Electrons at fillings 1/9, 1/3 and 4/9 of bilayer graphene's N = 2 Landau level, with Yukawa repulsion

Spin-polarized electrons on the infinite plane are confined to bilayer graphene's N = 2 Landau level, with ν particles per flux quantum. Lengths are in magnetic lengths ℓ, and energies in e²/ℓ. The pair potential is v(r) = exp(−r)/r, with transform v̂(k) = 2π/√(k² + 1). The level's form factor is F = 1 − (1/2)x + (1/16)x², with x = k². We bound ε, the least interaction energy per particle less the uniform mean field, in this projected model.

Bounds are rounded outwards: lower ones and their terms down, and upper ones (the trial states' energies) up. Gaps and percentages come from the printed numbers.

The guiding centres Rⱼ have a structure factor s = ⟨|Σⱼ exp(ik·Rⱼ)|²⟩/N ≥ 0, averaged over angles and without the mean density's peak. Write x = k² and [f] = ∫s f exp(−x/2) dx. A particle has on average aₘ = 2ν − 2(−1)ᵐ + [Lₘ] ≥ 0 partners of relative angular momentum m, with Laguerre's Lₘ(x). The statistics make aₘ = 0 for even m. With U = (1 − (1/2)x + (1/16)x²)² v̂/(4π), ε = ε₀ + [U]/2, where ε₀ = −½∫U exp(−x/2) dx = −0.150700, rounded down. Since s ≥ 0, any W ≤ U has [W] ≤ [U]. A certificate is a W whose moment the constraints bound from below. Interval arithmetic proves each inequality for all x > 0.

Those are the pair constraints. For three-fermion operators O, ⟨O†O + OO†⟩ ≥ 0 gives matrix conditions on the same unknowns. T2 is for a pair with odd m and a hole with angular momentum j about it, up to some m + j. Its diagonal is aₘ/4 + [ψ] ≥ 1, where ψ = 2(i!/(i + l)!) xˡ Lᵢ⁽ˡ⁾(x)² exp(−x/2), i = min(m, j) and l = |m − j|. T1 is for three particles, up to some total angular momentum, and starts with 3a₁ + a₃ ≥ 16 − 16/(3ν).

ν = 1/9.
W = 0.1732L₀ + 0.1023L₁ + 0.0643L₂ + 0.0208L₃ + 0.0215L₄ + 0.0051L₅ = 0.3872 − 0.4048x + 0.3067x²/2 − 0.1578x³/6 + 0.047x⁴/24 − 0.0051x⁵/120 ≤ U

x | 0.5 | 1.1 | 2 | 4.9 | 7 | 12.9
U | 0.2393 | 0.0953 | 0.0180 | 0.0005 | 0.0559 | 3.287
W | 0.2200 | 0.0953 | 0.0106 | 0.0003 | 0.0345 | 3.275

So [W] = 0.2616 − 0.7744ν + 0.1023a₁ + 0.0208a₃ + 0.0051a₅, and ε ≥ −0.150700 + 0.087777 = −0.062923.

ν = 1/3.
W = 0.0853L₀ + 0.0444L₁ + 0.0291L₂ + 0.0114L₄ + 0.0009L₅ = 0.1711 − 0.1527x + 0.1065x²/2 − 0.0546x³/6 + 0.0159x⁴/24 − 0.0009x⁵/120 ≤ U

x | 0.5 | 1 | 2.4 | 4 | 7.6 | 10 | 15 | 21.8
U | 0.2393 | 0.1119 | 0.0069 | 0 | 0.1119 | 0.7632 | 7.149 | 41.06
W | 0.1070 | 0.0632 | 0.0069 | −0.0082 | 0.1117 | 0.7441 | 6.993 | 40.57

So [W] = 0.161 − 0.3422ν + 0.0444a₁ + 0.0009a₅, and ε ≥ −0.15070 + 0.02346 = −0.12724.

ν = 4/9.
W = 0.06633L₀ + 0.03452L₁ + 0.02547L₂ + 0.01143L₄ + 0.00082L₅ = 0.13857 − 0.13528x + 0.10225x²/2 − 0.05392x³/6 + 0.01553x⁴/24 − 0.00082x⁵/120 ≤ U

x | 0.5 | 1 | 2 | 3 | 4 | 5.9 | 10 | 15
U | 0.2393 | 0.1119 | 0.0180 | 0.0010 | 0 | 0.0097 | 0.7632 | 7.149
W | 0.0826 | 0.0461 | 0.0108 | 0.0010 | −0.0010 | 0.0096 | 0.6991 | 6.852

So [W] = 0.13578 − 0.27714ν + 0.03452a₁ + 0.00082a₅, and ε ≥ −0.15070 + 0.00630 = −0.14440.

Upper bounds come from Hartree–Fock states. Uniform occupation gives νε₀, and each density wave adds its direct energy less its exchange. Laughlin's 1/p state has aₘ = 0 for m < p, so its energy is at most the largest that the constraints then allow. Each crystal starts as named and is iterated towards self-consistency, which changes its pattern where marked. One crystal that converged poorly is left out.

State | ν = 1/9 | ν = 1/3 | ν = 4/9
uniform occupation | −0.01674 | −0.0502 | −0.0669
stripes | −0.04733 (period 5.5) | −0.0953 (period 4.2) | −0.1077 (period 4)
triangular Wigner crystal | −0.05444 | −0.1074 | −0.1142
triangular crystal of 2-particle bubbles | −0.05175 (relaxed to a honeycomb) | −0.0840 | −0.1048
Laughlin fluid | −0.05053 (1/9) | −0.1001 (1/3) | –
triangular crystal of 3-particle bubbles | – | −0.0583 | −0.0908
triangular crystal of 4-particle bubbles | – | −0.0956 (relaxed to another pattern) | –
domains of Laughlin's 1/3 and 2/3 | – | – | −0.0850

Optimized lower bounds follow, first from the pair constraints up to a given m, and last with one group of them left out.

Constraints | ν = 1/9 | ν = 1/3 | ν = 4/9 | Time
s ≥ 0 alone | −0.15070 | −0.1507 | −0.1507 | –
m ≤ 1 | −0.14167 | −0.1501 | −0.1507 | 0.07 s
m ≤ 3 | −0.10167 | −0.1403 | −0.1495 | 0.2 s
m ≤ 5 | −0.06275 | −0.1271 | −0.1444 | 0.2 s
m ≤ 7 | −0.05722 | −0.1260 | −0.1440 | 0.1 s
m ≤ 11 | −0.05518 | −0.1256 | −0.1439 | 0.2 s
m ≤ 15 | −0.05502 | −0.1252 | −0.1439 | 0.3 s
m ≤ 19 | −0.05502 | −0.1252 | −0.1439 | 0.3 s
pairs and T1 to 15 | −0.05502 | −0.1252 | −0.1406 | 0.7 s
pairs and T2 to 4 | −0.05502 | −0.1252 | −0.1439 | 0.3 s
pairs and T2 to 10 | −0.05502 | −0.1241 | −0.1335 | 0.5 s
pairs and T1 to 15 and T2 to 16 | −0.05502 | −0.1215 | −0.1325 | 2.6 s
m ≤ 19 without the statistics' zeros | −0.05502 | −0.1266 | −0.1442 | –
m ≤ 19 without aₘ ≥ 0 | −0.14672 | −0.1478 | −0.1483 | –

With gaps relative to the best trial state's gain over uniform occupation:
At ν = 1/9, −0.05502 ≤ ε ≤ −0.05444 (1.5%); T1 and T2 add nothing visible to the pair constraints.
At ν = 1/3, −0.1215 ≤ ε ≤ −0.1074 (25%); T1 and T2 close 21% of the gap that pairs leave.
At ν = 4/9, −0.1325 ≤ ε ≤ −0.1142 (39%); T1 and T2 close 38% of the gap that pairs leave.

The first amplitudes at the relaxations' optima are uncertified, and 0 means under 0.0005.

m | 1 | 3 | 5 | 7
pseudopotential Vₘ | 0.120 | 0.0330 | 0.0135 | 0.00443
ν = 1/9: aₘ with pair constraints | 0 | 0 | 0 | 0
with T1 and T2 | 0 | 0 | 0 | 0
in the best trial state | 0 | 0.0006 | 0.01 | 0.06
ν = 1/3: aₘ with pair constraints | 0 | 1.46 | 0.88 | 4.98
with T1 and T2 | 0 | 1.58 | 1.93 | 1.49
in the best trial state | 0.28 | 1.40 | 2.08 | 1.52
ν = 4/9: aₘ with pair constraints | 0 | 3.91 | 0.90 | 2.30
with T1 and T2 | 0.35 | 3.11 | 1.83 | 0.96
in the best trial state | 0.83 | 2.32 | 2.05 | 1.29